Testing 13 moments of two boson modes

The a are boson annihilation operators. Does any state have these means?
  (a) ⟨a₁⟩ = 0.2, ⟨a₂³⟩ = −0.7, ⟨a₁a₂⟩ = 0.3, ⟨a₁a₂³⟩ = 0.3, ⟨a₁†a₁⟩ = 0.3, ⟨a₂†a₂⟩ = 0.65, ⟨a₁†a₁a₂⟩ = 0.15, ⟨a₁†²a₁²⟩ = 0.3, ⟨a₂†a₁a₂⟩ = 0.3, ⟨a₂†²a₂²⟩ = 0.9, ⟨a₁†a₁a₂²⟩ = −0.6, ⟨a₁†a₁²a₂⟩ = −0.2, ⟨a₁†a₂†a₁a₂⟩ = 0.05
  (b) ⟨a₁⟩ = 0.1, ⟨a₂³⟩ = 0.4, ⟨a₁a₂⟩ = −0.1, ⟨a₁a₂³⟩ = −0.2, ⟨a₁†a₁⟩ = 0.8, ⟨a₂†a₂⟩ = 0.7, ⟨a₁†a₁a₂⟩ = 0.1, ⟨a₁†²a₁²⟩ = 0.5, ⟨a₂†a₁a₂⟩ = 0.3, ⟨a₂†²a₂²⟩ = 0.2, ⟨a₁†a₁a₂²⟩ = −0.4, ⟨a₁†a₁²a₂⟩ = 0.1, ⟨a₁†a₂†a₁a₂⟩ = 0.1
  (c) ⟨a₁⟩ = 0.1, ⟨a₂³⟩ = 0.3, ⟨a₁a₂⟩ = 0.4, ⟨a₁a₂³⟩ = −0.2, ⟨a₁†a₁⟩ = 0.7, ⟨a₂†a₂⟩ = 0.7, ⟨a₁†a₁a₂⟩ = −0.1, ⟨a₁†²a₁²⟩ = 0.3, ⟨a₂†a₁a₂⟩ = −0.3, ⟨a₂†²a₂²⟩ = 0.1, ⟨a₁†a₁a₂²⟩ = −0.3, ⟨a₁†a₁²a₂⟩ = 0.3, ⟨a₁†a₂†a₁a₂⟩ = 0.7
  (d) ⟨a₁⟩ = 0.7, ⟨a₂³⟩ = 0.2, ⟨a₁a₂⟩ = 0, ⟨a₁a₂³⟩ = −0.2, ⟨a₁†a₁⟩ = 0.5, ⟨a₂†a₂⟩ = 0, ⟨a₁†a₁a₂⟩ = 0.2, ⟨a₁†²a₁²⟩ = 0.4, ⟨a₂†a₁a₂⟩ = 0, ⟨a₂†²a₂²⟩ = 0.1, ⟨a₁†a₁a₂²⟩ = 0.2, ⟨a₁†a₁²a₂⟩ = 0, ⟨a₁†a₂†a₁a₂⟩ = 0.1

(a) For A = x₁·a₂† + x₂·a₁†a₁ + x₃·a₁†a₂† + x₄·a₂² with real x, every state has ⟨A†A⟩ = xᵀMx ≥ 0. Here Mᵢⱼ is the real part of ⟨Oᵢ†Oⱼ⟩, for the operators O in A. The given means are real, so the adjoint of each operator has the same mean:
  M₁₁ = 1 + ⟨a₂†a₂⟩; M₁₂ = ⟨a₁†a₁a₂⟩; M₁₃ = ⟨a₁⟩ + ⟨a₂†a₁a₂⟩; M₁₄ = ⟨a₂³⟩
  M₂₂ = ⟨a₁†a₁⟩ + ⟨a₁†²a₁²⟩; M₂₃ = ⟨a₁a₂⟩ + ⟨a₁†a₁²a₂⟩; M₂₄ = ⟨a₁†a₁a₂²⟩
  M₃₃ = 1 + ⟨a₁†a₁⟩ + ⟨a₂†a₂⟩ + ⟨a₁†a₂†a₁a₂⟩; M₃₄ = ⟨a₁a₂³⟩
  M₄₄ = ⟨a₂†²a₂²⟩
With the given numbers, M = [[1.65, 0.15, 0.5, −0.7], [0.15, 0.6, 0.1, −0.6], [0.5, 0.1, 2, 0.3], [−0.7, −0.6, 0.3, 0.9]]. No principal 2 × 2 minor is negative. Completing squares,
  20xᵀMx = (2/9)(−7x₁ − 6x₂ + 3x₃ + 9x₄)² + (1/36)(−19x₁ + 12x₂ + 18x₃)² + (145/12)(x₁ + 2x₃)² − (58/3)x₃².

The squared forms are independent, so a negative coefficient makes xᵀMx negative for some x, and no state has these means. For example, A = a₂† − a₁†a₂† + 3a₁†a₁ + 3a₂² demands 2 − 2⟨a₁⟩ − 6⟨a₁a₂⟩ + 10⟨a₁†a₁⟩ + 2⟨a₂†a₂⟩ − 2⟨a₂†a₁a₂⟩ + 6⟨a₁†a₁a₂⟩ + 6⟨a₂³⟩ − 6⟨a₁a₂³⟩ + 18⟨a₁†a₁a₂²⟩ + ⟨a₁†a₂†a₁a₂⟩ − 6⟨a₁†a₁²a₂⟩ + 9⟨a₁†²a₁²⟩ + 9⟨a₂†²a₂²⟩ ≥ 0, but 2 − 2·0.2 − 6·0.3 + 10·0.3 + 2·0.65 − 2·0.3 + 6·0.15 + 6·(−0.7) − 6·0.3 + 18·(−0.6) + 0.05 − 6·(−0.2) + 9·0.3 + 9·0.9 = −0.35.

(b) With the given numbers, M = [[1.7, 0.1, 0.4, 0.4], [0.1, 1.3, 0, −0.4], [0.4, 0, 2.6, −0.2], [0.4, −0.4, −0.2, 0.2]]. Completing squares,
  10xᵀMx = (1/13)(x₁ + 13x₂ − 4x₄)² + (2/65)(28x₁ − 13x₃ + 5x₄)² + (2/65)(19x₁ + 26x₃)² − (238/13)x₁².

No state has these means: A = a₂† − a₁†a₁ − 3a₂² demands 1 + ⟨a₁†a₁⟩ + ⟨a₂†a₂⟩ − 2⟨a₁†a₁a₂⟩ − 6⟨a₂³⟩ + 6⟨a₁†a₁a₂²⟩ + ⟨a₁†²a₁²⟩ + 9⟨a₂†²a₂²⟩ ≥ 0, but 1 + 0.8 + 0.7 − 2·0.1 − 6·0.4 + 6·(−0.4) + 0.5 + 9·0.2 = −0.2.

(c) With the given numbers, M = [[1.7, −0.1, −0.2, 0.3], [−0.1, 1, 0.7, −0.3], [−0.2, 0.7, 3.1, −0.2], [0.3, −0.3, −0.2, 0.1]]. Completing squares,
  10xᵀMx = (3x₁ − 3x₂ − 2x₃ + x₄)² + (8x₁ + x₂ + x₃)² + (2/13)(−2x₁ + 13x₃)² − (736/13)x₁².

No state has these means: A = a₂† − a₁†a₁ − 4a₂² demands 1 + ⟨a₁†a₁⟩ + ⟨a₂†a₂⟩ − 2⟨a₁†a₁a₂⟩ − 8⟨a₂³⟩ + 8⟨a₁†a₁a₂²⟩ + ⟨a₁†²a₁²⟩ + 16⟨a₂†²a₂²⟩ ≥ 0, but 1 + 0.7 + 0.7 − 2·(−0.1) − 8·0.3 + 8·(−0.3) + 0.3 + 16·0.1 = −0.3.

(d) With the given numbers, M = [[1, 0.2, 0.7, 0.2], [0.2, 0.9, 0, 0.2], [0.7, 0, 1.6, −0.2], [0.2, 0.2, −0.2, 0.1]]. Completing squares,
  10xᵀMx = (1/9)(2x₁ + 9x₂ + 2x₄)² + (1/45)(14x₁ − 18x₃ + 5x₄)² + (1/130)(26x₁ + 63x₃)² − (565/26)x₃².

No state has these means: A = a₂† − a₁†a₂† − 3a₂² demands 2 − 2⟨a₁⟩ + ⟨a₁†a₁⟩ + 2⟨a₂†a₂⟩ − 2⟨a₂†a₁a₂⟩ − 6⟨a₂³⟩ + 6⟨a₁a₂³⟩ + ⟨a₁†a₂†a₁a₂⟩ + 9⟨a₂†²a₂²⟩ ≥ 0, but 2 − 2·0.7 + 0.5 − 6·0.2 + 6·(−0.2) + 0.1 + 9·0.1 = −0.3.